Three charges: a moment bootstrap for the energy, and which identities to add

Particles 1, 2 and 3 move with masses 1, 4 and 0.5 and charges −1, −1 and 2, and their centre of mass is at rest. The distances of 1 and 2 from 3 are a and b, and from each other u. Throughout, ∇² stands for Σ∇ᵢ²/mᵢ and ∇f·∇g for Σ∇ᵢf·∇ᵢg/mᵢ, summed over the moving particles. E is the ground-state energy. In units with ħ = 1, in which the Coulomb energy of unit charges at unit distance is 1,
  H = −∇²/2 + V, with V = −2/a − 2/b + 1/u.
A large variational calculation gives E ≈ −1.22129 (computed), and the continuum starts at −8/9. The task is to prove a lower bound without a basis set.

The configurations are |a − b| ≤ u ≤ a + b. The cosines of the triangle's angles at 1, 2 and 3 are c₁ = (a² + u² − b²)/(2au), c₂ = (b² + u² − a²)/(2bu) and c = (a² + b² − u²)/(2ab). The lowest state is unique and has no nodes, so it is a function of a, b and u. With Δ = ∇²,
  |∇a|² = 3, |∇b|² = 9/4, |∇u|² = 5/4, ∇a·∇b = 2c, ∇a·∇u = c₁, ∇b·∇u = c₂/4, Δa = 6/a, Δb = 9/(2b), Δu = 5/(2u).

Let ψ be the lowest state, ⟨X⟩ the mean of X with weight |ψ|², and g = ∇ ln ψ. For any function f, ⟨f(H − E)⟩ = 0, which after integrating by parts reads
  ⟨f|g|²/2 + f(V − E) − Δf/4⟩ = 0.
For any vector field Y, integrating by parts gives
  ⟨Y·g + div Y/2⟩ = 0,
where div(h∇v) = ∇h·∇v + hΔv. Here Y and ∇f must stay bounded near the charges, have no jumps, and grow at most like a power, so that no boundary term is left. The bootstrap keeps a few of these identities, forgets that they come from a wave function, and allows any probability distribution of the configuration and of g that satisfies them. The bound is the lowest energy of any allowed distribution. An identity that this distribution already satisfies can't improve it alone. One that it violates may not either, if other distributions tie with it. To prove a bound, add the identities with multipliers, so that f and Y become sums, and κ multiplies the virial theorem, ⟨|g|²/2 − V′/2⟩ = 0, where V′ is the derivative of V with respect to a dilation, which multiplies each term by its degree in length. Completing the square in g gives
  ⟨f(V − E) − κV′/2 − Δf/4 + div Y/2 − |Y|²/(2(f + κ))⟩ ≤ 0, provided that f ≥ 0 and f + κ ≥ 0.
So if the function in these brackets is nowhere negative with E₀ in place of E, then (E − E₀)⟨f⟩ ≥ 0, and E ≥ E₀. “Proved” means that this was verified rigorously for all configurations by Bernstein subdivision. Proved bounds are rounded down, and the gaps and their percentages come from the bounds and E as printed. Limits are for ε → 0⁺, and a vanishing probability can still add to a mean that is large there. The distributions are rounded, so they meet even the kept identities only to within about 3% of their terms.

Each round scans a list of 28 simple identities for single additions, taking each f with its matching Y. It also looks for groups, by adding all the identities up to some degree and, if they gain, dropping the least useful in turn. It sets aside additions that gain too little, are numerically doubtful, or would bring more than 8 new identities or 20 in all. Of the rest it keeps the one with the largest estimate of ln(old gap/new gap)/(n + 1), even if another has a better bound. Here n is the number of identities added, and the gap is to the computed E. Any other additions shown are picked afterwards, and only if their bounds are worse and don't nearly tie. The tests on the distributions also come afterwards, and play no part in the choice.

Start with (1), (2) and (3):
  (1) f = 1: ⟨|g|²⟩/2 − 2⟨1/a⟩ − 2⟨1/b⟩ + ⟨1/u⟩ − E = 0.
  (2) Y = ∇a: ⟨∇a·g⟩ + 3⟨1/a⟩ = 0.
  (3) Y = ∇b: ⟨∇b·g⟩ + 9⟨1/b⟩/4 = 0.
With f = 1 and Y = 0.67∇a + 0.89∇b, E ≥ −2.76 is proved, which leaves a gap of 1.5 to the computed E.
The allowed distribution with the lowest energy is about this one (computed), which no wave function has:
  probability 1 at a = 1/ε + 2, b = 2, u = 1/ε (particle 1 far away, in line on the same side of 3), with g = −0.67∇a − 0.89∇b
  probability 1.3ε at a = ε, b = 2 + ε, u = 2 (particle 1 at 3, in line on the same side of 3), with g = −0.67∇a − 0.89∇b
  probability 0.98ε at a = 2 + ε, b = ε, u = 2 (particle 2 at 3, in line on the same side of 3), with g = −0.67∇a − 0.89∇b

Round 1. Some of the candidate identities, tested on this distribution with E = −2.76:
  (4) The virial theorem, from ⟨[H, G]⟩ = 0 for the generator G of dilations: ⟨|g|²⟩/2 − ⟨1/a⟩ − ⟨1/b⟩ + ⟨1/u⟩/2 = 0.
    Here the left side is 2.76 − 1.30 − 1.48 + 0 ≈ −0.02.
  (5) f = u: ⟨u|g|²⟩/2 − 5⟨1/u⟩/8 + 1 − 2⟨u/a⟩ − 2⟨u/b⟩ − E⟨u⟩ = 0.
    Here the left side tends to +∞.
  (6) Y = u∇b: ⟨u∇b·g⟩ + 9⟨u/b⟩/4 + ⟨c₂⟩/8 = 0.
    Here the left side tends to −∞.
  (7) Y = u∇u: ⟨u∇u·g⟩ + 15/8 = 0.
    Here the left side tends to −∞.
  (8) Y = b∇a: ⟨b∇a·g⟩ + 3⟨b/a⟩ + ⟨c⟩ = 0.
    Here the left side is −7.58 + 7.80 + 1.00 ≈ 1.22.
  (9) Y = b∇b: ⟨b∇b·g⟩ + 27/8 = 0.
    Here the left side is −6.69 + 3.38 ≈ −3.31.
  (10) f = a: ⟨a|g|²⟩/2 − 3⟨1/a⟩/2 − 2 − 2⟨a/b⟩ + ⟨a/u⟩ − E⟨a⟩ = 0.
    Here the left side tends to +∞.
  (11) Y = a∇b: ⟨a∇b·g⟩ + 9⟨a/b⟩/4 + ⟨c⟩ = 0.
    Here the left side tends to −∞.
  (12) Y = ∇u: ⟨∇u·g⟩ + 5⟨1/u⟩/4 = 0.
    Here the left side is −0.448 + 0 ≈ −0.448.
Adding identities to those kept so far would give (computed):
  (4): no gain (meaning under about 1% of what is left to gain)
  (5), (6), (7), (8), (9), (10) and (11): E ≥ −1.41
  (12): no gain
Keep (5), (6), (7), (8), (9), (10) and (11). Leaving one of them out would give, for example (computed):
  (5), (6), (7), (8), (10) and (11) alone: E ≥ −1.85
  (5), (6), (7), (8), (9) and (10) alone: E ≥ −1.56
With f = 1 + 0.56a + 0.71u and Y = (1.07 + 0.474b)∇a + (1.07 + 0.5a − 0.4b + 0.66u)∇b + 0.6u∇u, E ≥ −1.421 is proved, which leaves a gap of 0.20.

Round 2. Some of the candidate identities:
  (13) Y = u∇a: ⟨u∇a·g⟩ + 3⟨u/a⟩ + ⟨c₁⟩/2 = 0.
  (14) Y = a∇a: ⟨a∇a·g⟩ + 9/2 = 0.
  (15) f = ab: ⟨ab|g|²⟩/2 − 9⟨a/b⟩/8 − 3⟨b/a⟩/2 − 2⟨a⟩ + ⟨ab/u⟩ − 2⟨b⟩ − ⟨c⟩ − E⟨ab⟩ = 0.
  (16) Y = ab∇a: ⟨ab∇a·g⟩ + 9⟨b⟩/2 + ⟨ac⟩ = 0.
  (17) Y = ab∇b: ⟨ab∇b·g⟩ + 27⟨a⟩/8 + ⟨bc⟩ = 0.
  (18) Y = a∇u: ⟨a∇u·g⟩ + 5⟨a/u⟩/4 + ⟨c₁⟩/2 = 0.
Adding identities to those kept so far would give (computed):
  (13) and (14): E ≥ −1.324
  (15), (16) and (17): E ≥ −1.348
  (18): no gain
  (12): E ≥ −1.413
  (13): E ≥ −1.400
  (14): E ≥ −1.382
Keep (13) and (14). With f = 1 + 0.06a + 0.702u and Y = (0.7 − 0.23a + 0.23b + 0.24u)∇a + (0.92 + 0.26a − 0.2b + 0.42u)∇b + 0.52u∇u, E ≥ −1.328 is proved, which leaves a gap of 0.11.

Round 3. Some of the candidate identities:
  (19) f = bu: ⟨bu|g|²⟩/2 − 5⟨b/u⟩/8 − 9⟨u/b⟩/8 − 2⟨bu/a⟩ + ⟨b⟩ − 2⟨u⟩ − ⟨c₂⟩/8 − E⟨bu⟩ = 0.
  (20) Y = bu∇a: ⟨bu∇a·g⟩ + 3⟨bu/a⟩ + ⟨bc₁⟩/2 + ⟨uc⟩ = 0.
  (21) f = a²: ⟨a²|g|²⟩/2 − 9/2 − 2⟨a²/b⟩ + ⟨a²/u⟩ − 2⟨a⟩ − E⟨a²⟩ = 0.
  (22) Y = a²∇b: ⟨a²∇b·g⟩ + 9⟨a²/b⟩/4 + 2⟨ac⟩ = 0.
Adding identities to those kept so far would give (computed):
  (4): E ≥ −1.323
  (4), (12), (19), (20), (21) and (22): E ≥ −1.267
  (12): E ≥ −1.311
Keep (4), (12), (19), (20), (21) and (22). Leaving one of them out would give, for example (computed):
  (12), (19), (20), (21) and (22) alone: E ≥ −1.276
  (4), (19), (20), (21) and (22) alone: E ≥ −1.307
With f = 1 + 0.274a + 0.7u + 0.027a² + 0.033bu, Y = (1.093 − 0.13a + 0.3b + 0.14u + 0.03bu)∇a + (1.21 + 0.5a − 0.205b + 0.406u + 0.025a²)∇b + (0.857u − 0.73)∇u and κ = 0.7, E ≥ −1.269 is proved, which leaves a gap of 0.048.
One more round was tried, but did not end in a better proved bound.

With 18 identities, the gap is 3.1% of the first one, and 14% of the binding energy.